The order of the levels of the isochrone potential

In the continuum in three dimensions, H = −½∇² + V(r) (ħ = 1, unit mass), with V(r) = −20/(1 + √(1 + r²)). A level's label starts with its number of radial nodes plus one. In what order do the lowest levels come, and how short a proof does each step have?

Bounds are rounded outwards (lower ones down, upper ones up), and each staircase's heights away from the curve that it bounds, sometimes with an extra margin. Gaps between levels come from the printed numbers.

At a fixed energy ε, w = √r times the radial function obeys w″ = Qw in the variable ln r, with Q = (ℓ + ½)² + 2r²(V − ε). By Sturm's theorem its zeros count the sector's levels below ε, and raising Q can only remove zeros. So a staircase above Q can prove that one level is below ε, and a staircase below Q that the next is above. The table lists consecutive levels from a validated integration, with the running number of states, not counting spin. It then gives the gap to the next level, between the middles of their intervals and relative to the lower one's binding energy, a separating ε, and the fewest steps found for the two staircases, with at most 60 each and round radii.

level | E between | states | gap | ε | steps
1s | −7.358 and −7.357 | 1 | 18% | −6.7 | 7 + 3
1p | −5.998 and −5.997 | 4 | 14% | −5.7 | 11 + 8
2s | −5.172 and −5.171 | 5 | 5.2% | −5 | 30 + 17
1d | −4.903 and −4.902 | 10 | 11% | −4.7 | 12 + 9
2p | −4.355 and −4.354 | 13 | 7.6% | −4.12 | 17 + 12
1f | −4.026 and −4.025 | 20 | 4.7% | −3.97 | 29 + 42
3s | −3.836 and −3.835 | 21 | 4.5% | −3.72 | 51 + 51
2d | −3.664 and −3.663 | 26 | 9.2% | −3.43 | 13 + 8
1g | −3.327 and −3.326 | 35 | – | – | –

Three of these pairs of staircases are written out below. On a step of height ±k², let a be k times its length in ln r. Then y = w′/w becomes k(y + k tanh a)/(k + y tanh a) for +k², and k(y − k tan a)/(k + y tan a) for −k². A finite first step starts w at y = k, and the last step adds a zero if it's entered with y < −k. A wall is an infinitely high step, which starts w at zero or ends the count. Each row gives the radius where a step ends, its height (proved in interval arithmetic), a, the new y and the zeros so far. The proof itself uses unrounded a and y.

For 1p < −5.7, Q = 2.25 + 11.4r² − 40r²/(1 + √(1 + r²)), and a staircase above Q must give at least one zero:
r | height | a | y | zeros
0.46 | 2.26 | – | 1.503 | 0
0.65 | 0.64 | 0.2766 | 1.141 | 0
0.81 | −0.64 | 0.1760 | 0.7965 | 0
0.97 | −1.74 | 0.2378 | 0.4159 | 0
1.15 | −2.75 | 0.2823 | −0.06064 | 0
1.7 | −3.63 | 0.7447 | −1.872 | 0
1.95 | −2.05 | 0.1964 | −2.915 | 0
2.25 | 1.48 | 0.1741 | −4.609 | 0
2.65 | 9.02 | 0.4914 | −10.76 | 0
3.7 | 45.01 | 2.239 | 7.400 | 1
∞ | wall | – | – | 1

For 2s > −5.7, Q = 0.25 + 11.4r² − 40r²/(1 + √(1 + r²)), and a staircase below Q must give at most one zero:
r | height | a | y | zeros
0.12 | 0.12 | – | 0.3464 | 0
0.24 | −0.23 | 0.3324 | 0.1447 | 0
0.37 | −0.84 | 0.3967 | −0.2244 | 0
0.52 | −1.76 | 0.4515 | −0.9452 | 0
0.72 | −3.13 | 0.5757 | −3.205 | 0
2.2 | −6.24 | 2.790 | −1.557 | 1
2.8 | −1.24 | 0.2685 | −3.028 | 1
∞ | 10.69 | – | k ≈ 3.270 | 1

For 1d < −4.7, Q = 6.25 + 9.4r² − 40r²/(1 + √(1 + r²)), and a staircase above Q must give at least one zero:
r | height | a | y | zeros
0.69 | 6.26 | – | 2.502 | 0
0.92 | 2.13 | 0.4199 | 1.834 | 0
1.1 | −0.14 | 0.06686 | 1.362 | 0
1.25 | −1.84 | 0.1734 | 0.9561 | 0
1.4 | −3.09 | 0.1992 | 0.5417 | 0
1.6 | −4.14 | 0.2717 | −0.02341 | 0
2.15 | −5.14 | 0.6699 | −1.834 | 0
2.45 | −3.17 | 0.2326 | −2.984 | 0
2.8 | 1.02 | 0.1349 | −4.716 | 0
3.3 | 10.69 | 0.5372 | −10.66 | 0
4.5 | 52.21 | 2.241 | 8.131 | 1
∞ | wall | – | – | 1

For 2p > −4.7, Q = 2.25 + 9.4r² − 40r²/(1 + √(1 + r²)), and a staircase below Q must give at most one zero:
r | height | a | y | zeros
0.37 | 0.88 | – | 0.9381 | 0
0.54 | −0.47 | 0.2592 | 0.5550 | 0
0.7 | −1.98 | 0.3652 | 0.01477 | 0
0.87 | −3.66 | 0.4159 | −0.8274 | 0
1.1 | −5.85 | 0.5674 | −3.029 | 0
2.55 | −9.71 | 2.620 | −0.7943 | 1
3 | −6.19 | 0.4043 | −2.153 | 1
3.6 | 0.35 | 0.1079 | −3.432 | 1
∞ | 14.62 | – | k ≈ 3.824 | 1

For 2d < −3.43, Q = 6.25 + 6.86r² − 40r²/(1 + √(1 + r²)), and a staircase above Q must give at least two zeros:
r | height | a | y | zeros
0.63 | 6.3 | – | 2.510 | 0
0.83 | 1.7 | 0.3595 | 1.779 | 0
1 | −1 | 0.1863 | 1.191 | 0
1.15 | −3.4 | 0.2577 | 0.6024 | 0
1.3 | −5.6 | 0.2901 | −0.09673 | 0
1.5 | −7.7 | 0.3971 | −1.279 | 0
2.3 | −10.4 | 1.378 | 17.21 | 1
3.2 | −17.6 | 1.385 | −0.2259 | 1
3.7 | −13.1 | 0.5255 | −2.412 | 1
4.2 | −5.4 | 0.2945 | −4.549 | 1
4.8 | 8.2 | 0.3824 | −8.335 | 1
6.1 | 54.3 | 1.766 | 20.72 | 2
∞ | wall | – | – | 2

For 1g > −3.43, Q = 20.25 + 6.86r² − 40r²/(1 + √(1 + r²)), and a staircase below Q must give no zeros:
r | height | a | y | zeros
1.35 | 5.55 | – | 2.356 | 0
1.65 | 1.75 | 0.2655 | 1.846 | 0
1.9 | −0.87 | 0.1316 | 1.365 | 0
2.2 | −3.22 | 0.2631 | 0.7319 | 0
3.5 | −4.92 | 1.030 | −1.911 | 0
4.1 | −1.32 | 0.1818 | −3.057 | 0
4.9 | 6.75 | 0.4631 | −3.937 | 0
∞ | 24.91 | – | k ≈ 4.991 | 0